Delsarte–Yudin bounds for 31 particles on the sphere S³ with the double-Gaussian potential exp(−0.6r²) − 0.25 exp(−0.15r²)

N = 31 classical particles lie on the unit sphere in ℝ⁴, and r is the chord between two. The energy E sums exp(−0.6r²) − 0.25 exp(−0.15r²) over all 465 pairs, and E₀ is its minimum. Particles may coincide.

Bounds, including those on the energy's second difference in N, are rounded outwards (lower ones down, upper ones up). Gaps and the slack on the trial come from the printed bounds, and shares of the slack are rounded so that they add up.

Write exp(−0.6r²) − 0.25 exp(−0.15r²) as f(t), with t = x·y = 1 − r²/2. The zonal polynomials of S³ are P₁ = t, P₂ = (4t² − 1)/3, P₃ = 2t³ − t, P₄ = (16t⁴ − 12t² + 1)/5, P₅ = (16t⁵ − 16t³ + 3t)/3, … By the addition theorem, each structure factor S_k = 1 + (2/31) Σ_pairs P_k(t) is a sum of squares. For h = Σ c_k P_k,
E = 480.5 c₀ − 15.5 h(1) + Σ_pairs (f − h) + 15.5 Σ_(k≥1) c_k S_k,
so E₀ ≥ 480.5 c₀ − 15.5 h(1) if h ≤ f and c₁, c₂, … ≥ 0. Numerically f = 0.171 + 0.351 P₁ + 0.172 P₂ + 0.0462 P₃ + 0.00861 P₄ + 0.00123 P₅ + 0.000143 P₆ + (1.39×10⁻⁵) P₇ + (1.17×10⁻⁶) P₈ + … No coefficient with 1 ≤ k ≤ 20 is below −10⁻⁵.

Linear programs find h, and interval arithmetic proves h ≤ f. The dual optimum (uncertified) gives a particle w partners at each contact point t, and its first negative S_k shows the least degree worth trying next.
degree | t (w) with w ≥ 0.01 | f(t) | lower bound | next S_k ≤ −0.002 (k ≤ 20) | seconds
1 | −0.033 (30) | 0.106 | 49.3 | S₂ = −9.0 | 0.06
2 | −1 (5.8), 0.198 (24.2) | −0.046, 0.185 | 65.42 | S₃ = −9.2 | 0.04
3 | −0.531 (14.2), 0.416 (15.8) | 0.001, 0.286 | 70.294 | S₄ = −4.1 | 0.04
4 | −1 (1.9), −0.336 (15.6), 0.496 (12.5) | −0.046, 0.034, 0.331 | 70.7159 | S₅ = −3.3 | 0.04
5 | −0.756 (6), −0.143 (13.8), 0.546 (10.1) | −0.026, 0.076, 0.362 | 70.76465 | S₆ = −0.26 | 0.05
7 | −1 (0.24), −0.726 (6.2), −0.129 (13.5), 0.548 (10) | −0.046, −0.023, 0.08, 0.363 | 70.76507 | S₉ = −2.0 | 0.06
9 | −0.789 (4.8), −0.403 (4.7), −0.069 (10.8), 0.553 (9.7) | −0.029, 0.022, 0.096, 0.366 | 70.76548 | S₁₀ = −0.10 | 0.06
12 | −0.79 (4.7), −0.433 (3.8), −0.157 (5.8), −0.019 (6), 0.554 (9.7) | −0.029, 0.016, 0.073, 0.11, 0.367 | 70.76552 | – | 0.07

The best of 300 descents has, numerically, 31 inequivalent sites, with t from −0.943 to 0.691. Its S_k start 2×10⁻⁹, 2×10⁻⁷, 1.4×10⁻⁵, 0.00040, 0.016, 1.0, 3.0, 1.0. Its verified energy gives 70.76552 ≤ E₀ ≤ 70.76750. Random positions average 79.731, so the correlation energy (the amount that the upper bound saves) is 8.964. Relative to the correlation energy, the gap is 239% at degree 1, 60% at 2, 5.3% at 3, 0.58% at 4, 0.032% at 5, 0.027% at 7, 0.023% at 9 and 0.022% at 12.

A short certificate is exactly
h = 0.171427 + 0.35073 P₁ + 0.17135 P₂ + 0.04595 P₃ + 0.00836 P₄ + 0.00105 P₅,
with h ≤ f proved on 11 subintervals. It has h(1) = 0.748867 against f(1) = 0.75, so E₀ ≥ 70.76323. Its slack on the trial is 0.00427. From unrounded values, the S_k supply 7.6% of that, including S₅ (6.2%). The table shares out the rest, assigning the trial's pairs to the nearest local minimum of f − h.
t | P₁, P₂, P₃, P₄, P₅ | f | h | pairs | share of slack
−0.756 | −0.756, 0.429, −0.108, −0.126, 0.231 | −0.026045 | −0.026048 | 96 | 24.2%
−0.123 | −0.123, −0.313, 0.119, 0.164, −0.113 | 0.081368 | 0.081364 | 205 | 38.2%
0.544 | 0.544, 0.061, −0.222, −0.23, −0.061 | 0.360531 | 0.360531 | 164 | 30.0%

The same h gives E₀ ≥ 0.0857135N² − 0.3744335N for every N.
N | lower | upper
29 | 61.22648 | 61.22977
30 | 65.90914 | 65.91284
31 | 70.76323 | 70.76750
32 | 75.78875 | 75.79312
33 | 80.98569 | 80.98985
With the best bounds for 31, this puts E₀(32) − 2E₀(31) + E₀(30) between 0.162 and 0.175.